Bounds on Be₄¹⁴⁺ (line, R = 0.8 bohr) carried over from other molecules

Two electrons move in the continuum around fixed nuclei: Be(1), Be(2), Be(3) and Be(4) lie on a line in that order, with spacing R, where R = 0.8. In atomic units Ĥ = h₁ + h₂ + 1/r₁₂, with h = −∇²/2 − 4/r_Be(1) − 4/r_Be(2) − 4/r_Be(3) − 4/r_Be(4). Energies omit the nuclear repulsion, 3·16/0.8 + 2·16/1.6 + 16/2.4 ≈ 86.667. The point group is D∞h, of whose rotations about the z axis only multiples of 45° are used to sort the states. How well do certified results for other charges and sizes bound the energy E of its lowest singlet and triplet, with no new integral?

Bounds are rounded outwards (lower ones down, upper ones up), with L/κ and its weighted sum rounded down and the cost of missing charge up. Percentages come from the printed numbers.

Let another molecule have the certified lower bound L, and fit on some of these centres when enlarged κ times. Scaling gives κT − ΣZ/r + 1/r₁₂ ≥ L/κ with its charges Z, where T is the kinetic energy. Averaging over equivalent placings shares those charges out. From a library of solved molecules of comparable charge and size, a linear program picks some, with weights w that use no more repulsion than Ĥ has (Σw ≤ 1), and leave a share t = 1 − Σwκ ≥ 0 of T. If charges totalling z are missing once w is rounded down, they and tT are bounded like a hydrogenic atom, which costs z²/t for singlets and 5z²/(8t) for triplets. Then E is at least Σ wL/κ less that cost. Each row names a molecule, its charges and the centres that it is put on, and κ is the first two centres' distance here over that in the molecule (rounded up if irrational).

singlets of diatomics | L | κ | Z at Be(1) | Z at Be(2) | L/κ | w
Ne₂¹⁸⁺ (10, 10) on Be(1), Be(3) | −115.216 | 1.6/1.25 = 1.28 | 5 | 5 | −90.013 | 0.738
C₂¹⁰⁺ (6, 6) on Be(1), Be(2) | −43.354 | 0.8/1.5 = 8/15 | 3 | 3 | −81.289 | 0.102
weighted sum |  | 0.99904 | 3.996 | 3.996 | −74.7211 | 0.84

With z = 2·0.004 + 2·0.004 and t = 0.00096, E ≥ −74.7211 − 0.2667 = −74.9878.

singlets of up to three centres | L | κ | Z at Be(1) | Z at Be(2) | L/κ | w
Be₃¹⁰⁺ (4, 4, 4) on Be(1), Be(2), Be(3) | −27.140 | 0.8/1.25 = 0.64 | 2 | 4 | −42.407 | 0.15
B₃¹³⁺ (5, 5, 5) on Be(1), Be(2), Be(3) | −42.865 | 0.8/1 = 0.8 | 2.5 | 5 | −53.582 | 0.5
C₃¹⁶⁺ (6, 6, 6) on Be(1), Be(2), Be(3) | −56.997 | 0.8/1 = 0.8 | 3 | 6 | −71.247 | 0.15
Ne₂¹⁸⁺ (10, 10) on Be(1), Be(4) | −115.216 | 2.4/1.25 = 1.92 | 10 | 0 | −60.009 | 0.2
weighted sum |  | 1 | 4 | 4 | −55.8409 | 1

No charge is missing, so E ≥ −55.8409.

singlets of up to four centres | L | κ | Z at Be(1) | Z at Be(2) | L/κ | w
C₃¹⁶⁺ (6, 6, 6) on Be(1), Be(2), Be(3) | −56.997 | 0.8/1 = 0.8 | 3 | 6 | −71.247 | 0.502
Li₃He⁹⁺ (3, 3, 2, 3) on Be(1), Be(2), Be(3), Be(4) | −20.926 | 0.8/1 = 0.8 | 3 | 2.5 | −26.158 | 0.155
Li₄¹⁰⁺ (3, 3, 3, 3) on Be(1), Be(2), Be(3), Be(4) | −27.660 | 0.8/0.8 = 1 | 3 | 3 | −27.660 | 0.2
Ne₂¹⁸⁺ (10, 10) on Be(1), Be(4) | −115.216 | 2.4/1.25 = 1.92 | 10 | 0 | −60.009 | 0.142
weighted sum |  | 0.99824 | 3.991 | 3.9995 | −53.8738 | 0.999

With z = 2·0.009 + 2·0.0005 and t = 0.00176, E ≥ −53.8738 − 0.2052 = −54.0790. From above, the library's best singlet trial function for this shape, that of Li₂He₂⁸⁺ (2, 3, 3, 2) on Be(1), Be(2), Be(3), Be(4), with κ = 0.8, has T ≤ 8.246, 1/r₁₂ ≤ 1.294 and Σ1/r ≥ 1.496 at Be(1)/Be(4) and 4.049 at Be(2)/Be(3), so E ≤ 8.246/0.8² + (1.294 − 8·1.496 − 8·4.049)/0.8 ≤ −40.948.

triplets of diatomics | L | κ | Z at Be(1) | Z at Be(2) | L/κ | w
Ne₂¹⁸⁺ (10, 10) on Be(1), Be(3) | −115.216 | 1.6/1.25 = 1.28 | 5 | 5 | −90.013 | 0.738
C₂¹⁰⁺ (6, 6) on Be(1), Be(2) | −43.352 | 0.8/1.5 = 8/15 | 3 | 3 | −81.285 | 0.102
weighted sum |  | 0.99904 | 3.996 | 3.996 | −74.7207 | 0.84

With z = 2·0.004 + 2·0.004 and t = 0.00096, E ≥ −74.7207 − 0.1667 = −74.8874.

triplets of up to three centres | L | κ | Z at Be(1) | Z at Be(2) | L/κ | w
Be₃¹⁰⁺ (4, 4, 4) on Be(1), Be(2), Be(3) | −26.610 | 0.8/1.25 = 0.64 | 2 | 4 | −41.579 | 0.15
B₃¹³⁺ (5, 5, 5) on Be(1), Be(2), Be(3) | −41.816 | 0.8/1 = 0.8 | 2.5 | 5 | −52.270 | 0.5
C₃¹⁶⁺ (6, 6, 6) on Be(1), Be(2), Be(3) | −56.175 | 0.8/1 = 0.8 | 3 | 6 | −70.219 | 0.15
Ne₂¹⁸⁺ (10, 10) on Be(1), Be(4) | −115.216 | 2.4/1.25 = 1.92 | 10 | 0 | −60.009 | 0.2
weighted sum |  | 1 | 4 | 4 | −54.9065 | 1

No charge is missing, so E ≥ −54.9065.

triplets of up to four centres | L | κ | Z at Be(1) | Z at Be(2) | L/κ | w
C₃¹⁶⁺ (6, 6, 6) on Be(1), Be(2), Be(3) | −77.445 | 0.8/0.5 = 1.6 | 3 | 6 | −48.404 | 0.05
C₃¹⁶⁺ (6, 6, 6) on Be(1), Be(2), Be(3) | −56.175 | 0.8/1 = 0.8 | 3 | 6 | −70.219 | 0.48
Li₃He⁹⁺ (3, 3, 2, 3) on Be(1), Be(2), Be(3), Be(4) | −20.178 | 0.8/1 = 0.8 | 3 | 2.5 | −25.223 | 16/49
Ne₂¹⁸⁺ (10, 10) on Be(1), Be(4) | −115.216 | 2.4/1.25 = 1.92 | 10 | 0 | −60.009 | 1/7
weighted sum |  | 6122/6125 | 19591/4900 | 9791/2450 | −52.9342 | 4897/4900

With z = 2·9/4900 + 2·9/2450 and t = 3/6125, E ≥ −52.9342 − 0.1550 = −53.0892. From above, the library's best triplet trial function for this shape, that of Li₃He⁹⁺ (3, 3, 3, 2) on Be(1), Be(2), Be(3), Be(4), with κ = 0.8, has T ≤ 9.484, 1/r₁₂ ≤ 0.792 and Σ1/r ≥ 2.299 at Be(1), 3.608 at Be(2), 3.736 at Be(3) and 1.446 at Be(4), so E ≤ 9.484/0.8² + (0.792 − 4·2.299 − 4·3.608 − 4·3.736 − 4·1.446)/0.8 ≤ −39.636.

Solving this system directly shows the losses. In brackets is each bound's distance from the direct upper bound, relative to the ionization energy (the ion's ground energy, from a separate trial function, less this level's upper bound: −21.459 + 41.177 = 19.718 for ¹Σg⁺, −21.459 + 39.962 = 18.503 for ³Σu⁺):

spin | direct enclosure | direct, without electron repulsion | carried lower bounds | carried upper bound
singlet | [−41.177604, −41.177393] | −42.926 (8.9%) | −74.9878 (171%), −55.8409 (74%), −54.0790 (65%) | −40.948 (1.2%)
triplet | [−39.962896, −39.962703] | −40.986 (5.5%) | −74.8874 (189%), −54.9065 (81%), −53.0892 (71%) | −39.636 (1.8%)